Bose–Hubbard model on the body-centred cubic lattice at filling 1/4

Each site of the infinite body-centred cubic lattice holds any number of bosons, n = b†b. A site has 8 neighbours.
H = −Σ_⟨ij⟩ K_ij + Σ u_i, with K_ij = b_i†b_j + h.c. and u = 4n(n − 1).
Bound e, the lowest energy per site at mean density ⟨n⟩ = 1/4.

Bounds and percentage ranges are rounded outwards (lower ends down, upper ends up). Gaps and other percentages come from the printed numbers.

Anderson's bound writes H as a sum of overlapping cluster Hamiltonians h, each at least its lowest level. A chemical potential handles the density: replacing u by v = u + 8n shifts e by 2. Each h conserves N = Σ n, so small N can be diagonalized (levels at or near the minimum are rounded down, to certified floors). For the tail of large N, h is bounded by a sum of one-site floors, since ±K_ij ≤ n_i + n_j.
A bond has h = −K₁₂ + (1/8)(v₁ + v₂). On |1, 1⟩, |2, 0⟩ (symmetrized) it is [2, −2; −2, 3]. For N = 0…2 the lowest levels are 0, −0.0001, 0.438. For whole n the floor is 0.5n² − 0.5n ≥ 0 on each end, so h ≥ 0 for all N. So e ≥ −2 + 4 × (−0.0001) ≥ −2.001.

For the star of bonds around a site, let h be 0.53u + 3.5n at the centre, plus the mean of 0.47u + 3.24n − 4K over its 8 neighbours. For N = 0…5 the lowest levels are 0, −0.144, −0.2103, −0.21, −0.149, −0.029, and none is below 0.146 from there to N = 11. For whole n the floor is 2.12n² − 2.62n ≥ 0.38n − 0.88 on the centre and 0.235n² − 0.33n ≥ 0.38n − 0.48 on each of 8 tips, so h ≥ 0.38N − 4.72, which is at least −0.16 from N = 12 on. The stars add up to H with u replaced by u + 6.74n, so e ≥ −1.685 − 0.2103 ≥ −1.896.

Trial states bound e from above. The best Gutzwiller product of one-site states that was found has probabilities P(0), P(1), … ≈ 0.765, 0.221, 0.014, <0.001, … with |⟨b⟩| = 0.49. From its unrounded amplitudes, on-site energy 0.119 and hopping −1.947 give e ≤ −1.828. Products of clusters of 2 sites, holding 1/8 of the bonds, give −1.829. Those of 4 sites, holding 1/4 of the bonds, give −1.830.

In the table, a cluster's bonds first have equal weights within a class, each with its share of its ends. Then each u, n and bond gets its own weight. The chemical potential is optimized for every entry. Sectors up to the listed N are certified one by one, on symmetric states, which hold the lowest level by Perron–Frobenius. Gaps from the reweighted bounds to −1.830 are relative to T = 1.95, the size of the hopping energy in the cluster product.
clusters | sites | N ≤ | states in the largest sector | e ≥ (equal) | e ≥ (reweighted) | gap | seconds
bonds | 2 | 24 | 13 | −2.001 | −2.001 | 8.8% | 0.07
4-rings | 4, 4 | 5 | 10 | −2.001 | −2.001 | 8.8% | 0.07
stars | 9 | 11 | 188 | −1.897 | −1.896 | 3.4% | 0.3

Once averaged over the lattice's symmetries, a state has the same ⟨n⟩, ⟨u⟩ and ⟨K⟩ throughout each class, and reweighting exploits that. The optimum of the equally weighted stars has these uncertified averages:
part | averages | its best share of the class's u or K
α: 1 site of degree 8 | ⟨n⟩ = 0.26, ⟨u⟩ = 0.078 | 0.52
β: 8 sites of degree 1 | ⟨n⟩ = 0.24, ⟨u⟩ = 0.064 | 0.48
8 bonds α–β | ⟨K⟩ = 0.49 | 1.00
After reweighting, ⟨u⟩ = 0.073 to 0.074 on sites and ⟨K⟩ = 0.49 on bonds. Leaving the weights of n or of u unoptimized gives −1.897 or −1.896. With all weights free, also making equivalent sites agree on every P(n) up to n = 4 adds nothing visible. At the reweighted optimum (−1.896) the 9-site cluster has N = 2 and 3 with weights 0.75 and 0.25, and P(n) ≈ 0.759, 0.232, 0.009, <0.001, … on a site of degree 8, against 0.764, 0.222, 0.014, <0.001, … in the cluster product. Thus −1.896 ≤ e ≤ −1.830, and the Gutzwiller bound is too high by 0.10% to 3.5% of T.

With the hopping scaled by s, using reweighted stars:
s | e ≥ | Gutzwiller e ≤ | its largest |⟨b⟩|
1/4 | −0.446 | −0.412 | 0.47
1/2 | −0.920 | −0.869 | 0.48
3/4 | −1.405 | −1.344 | 0.49
5/4 | −2.389 (limited by the tail) | −2.317 | 0.50
3/2 | −2.884 | −2.808 | 0.50
2 | −3.878 | −3.797 | 0.50
As e is concave in s, the true hopping energy at s = 1 is at least (−3.878 + 1.83)/1 = −2.048 and at most (−1.83 + 0.446)/0.75 < −1.845.